Two strictly correlated electrons in a row of two model atoms

On a continuous line, the density ρ is a sum of normalized peaks, with weights 1.1 for exp(−|x|) and 0.9 for exp(−1.5|x − 5|). Pairs at distance d repel with w = 1/(d + 1). V is the least mean repulsion of any plan, a joint distribution of the two positions with density ρ.

Bounds on the repulsion are rounded outwards (lower ones down, upper ones up). Gaps come from the printed numbers.

Let N(x) be the mean number to the left of x. For falling, convex w, Seidl's plan is optimal (Colombo, De Pascale and Di Marino): draw t uniformly from (0, 1), and put the electrons where N(x) = t and t + 1. It keeps the count in every interval as steady as whole numbers allow. Here the electrons' territories meet at x = 1.67.

To bound its energy, cut t into K equal slices. Since w is convex, a pair's mean repulsion in a slice is at least w at its mean distance (Jensen), and at most the chord of w there, drawn across all distances that the positions' ranges allow (w at the least, if they are unbounded). For K = 5, with the chords from unrounded positions:
t | ranges of the positions | mean positions | repulsion ≥ | ≤
0 to 0.2 | −∞ to −1.01, 1.67 to 4.06 | −2.01, 2.98 | 0.166 | 0.272
0.2 to 0.4 | −1.01 to −0.32, 4.06 to 4.74 | −0.63, 4.45 | 0.164 | 0.167
0.4 to 0.6 | −0.32 to 0.09, 4.74 to 5.08 | −0.10, 4.92 | 0.166 | 0.167
0.6 to 0.8 | 0.09 to 0.60, 5.08 to 5.55 | 0.33, 5.29 | 0.167 | 0.169
0.8 to 1 | 0.60 to 1.67, 5.55 to ∞ | 1.05, 6.22 | 0.162 | 0.206

Averaging over the slices, with the last upper bound standing for V in gap/V:
K | V ≥ | V ≤ | gap/V | time
1 | 0.165 | 1.000 | 504% | <0.01 s
2 | 0.165 | 0.299 | 81% | <0.01 s
5 | 0.1650 | 0.1962 | 19% | 0.01 s
20 | 0.1655 | 0.1691 | 2.2% | 0.03 s
100 | 0.16571 | 0.16609 | 0.23% | 0.2 s
500 | 0.165734 | 0.165784 | 0.030% | 0.8 s

The dual certificate is the Kantorovich potential u, whose slope at x is the leftward force from the other electron when one is at x. With u(−∞) = 0, uncertified and from unrounded positions:
x | ρ | N(x) | the other | u′ | u
−4 | 0.010 | 0.010 | 1.8 | 0.022 | 0.149
−3 | 0.027 | 0.027 | 2.0 | 0.028 | 0.174
−2 | 0.074 | 0.074 | 2.7 | 0.031 | 0.205
−1 | 0.20 | 0.202 | 4.1 | 0.027 | 0.234
0 | 0.55 | 0.550 | 5.0 | 0.028 | 0.261
1 | 0.20 | 0.899 | 6.0 | 0.028 | 0.289
2 | 0.082 | 1.031 | −2.9 | −0.029 | 0.298
3 | 0.061 | 1.095 | −1.8 | −0.030 | 0.267
4 | 0.16 | 1.190 | −1.1 | −0.027 | 0.238
5 | 0.68 | 1.546 | 0.0 | −0.028 | 0.211
6 | 0.15 | 1.898 | 1.0 | −0.028 | 0.183
7 | 0.034 | 1.977 | 1.5 | −0.024 | 0.157

Moving the peaks, with their shapes fixed (K = 200):
centres | V ≥ | V ≤
0, 2.5 | 0.25990 | 0.26013
0, 3.75 | 0.20341 | 0.20360
0, 7.5 | 0.12180 | 0.12194
0, 10 | 0.09767 | 0.09781